Model of an ion on its first red and second blue sidebands: sixth level of a sector

A doublet (σz = ±1, σ₊ = σ₋† = |↑⟩⟨↓|) couples to an untruncated oscillator a. In units of a's quantum,
H = a†a + 0.5σz + 0.4(aσ₊ + a†σ₋) + 0.25(a†²σ₊ + a²σ₋).
Enclose the sixth-lowest eigenvalue E among the states that H connects to |0,↓⟩ (no quanta).

Bounds are rounded outwards (lower ones down, upper ones up). Gaps come from the printed numbers.

aσ₊ annihilates |0,↓⟩, and a†²σ₊ and a†σ₋ alternately generate |0,↓⟩, |2,↑⟩, |3,↓⟩, |5,↑⟩, |6,↓⟩, …. In this chain d(n) = ⟨n|H|n⟩ and β(n) = ⟨n−1|H|n⟩², counting sites from 0.
|3j,↓⟩: d(2j) = 3j − 0.5, β(2j) = 0.16(3j).
|3j+2,↑⟩: d(2j+1) = (3j+2) + 0.5 = 3j + 2.5, β(2j+1) = 0.0625(3j+2)(3j+1).
Thus d = −0.5, 2.5, 2.5, 5.5, 5.5, 8.5, 8.5, 11.5, … and β = 0, 0.125, 0.48, 1.25, 0.96, 3.5, 1.44, 6.875, ….

For any weight q > 0, a link can lower the energy by at most qψ(n)² + (β/q)ψ(n−1)², by a completed square. So H ≥ diag R, with R(n) = d(n) − q(n) − β(n+1)/q(n+1) and q(0) = 0. For the tail, q(2j) = 0.1(3j) and q(2j+1) = 0.25(3j+2) give
R(2j) = 3j − 0.5 − 0.1(3j) − 0.25(3j+1) = 1.95j − 0.75,
R(2j+1) = 3j + 2.5 − 0.25(3j+2) − 1.6 = 2.25j + 0.4.
Beyond site 11, R(n) ≥ R(12) = 10.95 ≥ x = 6.752, so there the pivots of H − x, eliminated inwards by p(n) = d(n) − x − β(n+1)/p(n+1), are at least q(n). From q(12) = 1.8, rounding down:
p(11): 10.748 − 2.88/1.8 → 9.148
p(10): 7.748 − 17/9.148 → 5.889
p(9): 7.748 − 2.4/5.889 → 7.34
p(8): 4.748 − 11.375/7.34 → 3.198
p(7): 4.748 − 1.92/3.198 → 4.147
p(6): 1.748 − 6.875/4.147 → 0.09
p(5): 1.748 − 1.44/0.09 → −14.252
p(4): −1.252 + 3.5/14.252 → −1.007
p(3): −1.252 + 0.96/1.007 → −0.299
p(2): −4.252 + 1.25/0.299 → −0.072
p(1): −4.252 + 0.48/0.072 → 2.414
p(0): −7.252 − 0.125/2.414 → −7.304
With five negative pivots, Sylvester's law of inertia allows at most five levels below x, so E ≥ 6.752.

Cutting the chain after site 11 can only raise each level (Ritz). At x = 6.754, rounding up:
p(11): 10.746 → 10.746
p(10): 7.746 − 17/10.746 → 6.165
p(9): 7.746 − 2.4/6.165 → 7.357
p(8): 4.746 − 11.375/7.357 → 3.2
p(7): 4.746 − 1.92/3.2 → 4.146
p(6): 1.746 − 6.875/4.146 → 0.088
p(5): 1.746 − 1.44/0.088 → −14.617
p(4): −1.254 + 3.5/14.617 → −1.014
p(3): −1.254 + 0.96/1.014 → −0.307
p(2): −4.254 + 1.25/0.307 → −0.182
p(1): −4.254 + 0.48/0.182 → −1.616
p(0): −7.254 + 0.125/1.616 → −7.176
Six are negative, so E < 6.754.

Likewise, with more digits and enough sites to converge, for levels 1 to 7:
level | uncoupled | lower | upper
1 | −0.5 | −0.5435 | −0.5434
2 | 2.5 | 1.6325 | 1.6326
3 | 2.5 | 2.9738 | 2.9739
4 | 5.5 | 4.1721 | 4.1722
5 | 5.5 | 6.0927 | 6.0928
6 | 8.5 | 6.7529 | 6.7530
7 | 8.5 | 8.8687 | 8.8688
Levels 5 and 6 stay at least 0.660 apart.

Levels 5 to 7 have the mean spacing D ≈ 1.39. Each row is a separate certificate, whose pivots keep more digits than the worked ones.
last site kept | lower (pivots) | upper (chain cut there) | gap/D | time
5 | 5.10 (tail) | 9.45 | 3.1 | 4 ms
6 | 6.43 | 7.90 | 1.1 | 4 ms
8 | 6.63 | 6.79 | 0.12 | 4 ms
10 | 6.7510 | 6.7536 | 0.0019 | 5 ms
12 | 6.752919 | 6.752935 | 1.2e-5 | 7 ms
14 | 6.752930902 | 6.752930959 | 4.1e-8 | 4 ms
(tail): set by the least R further out.

The uncertified eigenvector's largest weights are 46% on |9,↓⟩, 18% on |11,↑⟩ and 16% on |5,↑⟩, with ⟨a†a⟩ ≈ 8.35 and ⟨σz⟩ ≈ −0.300.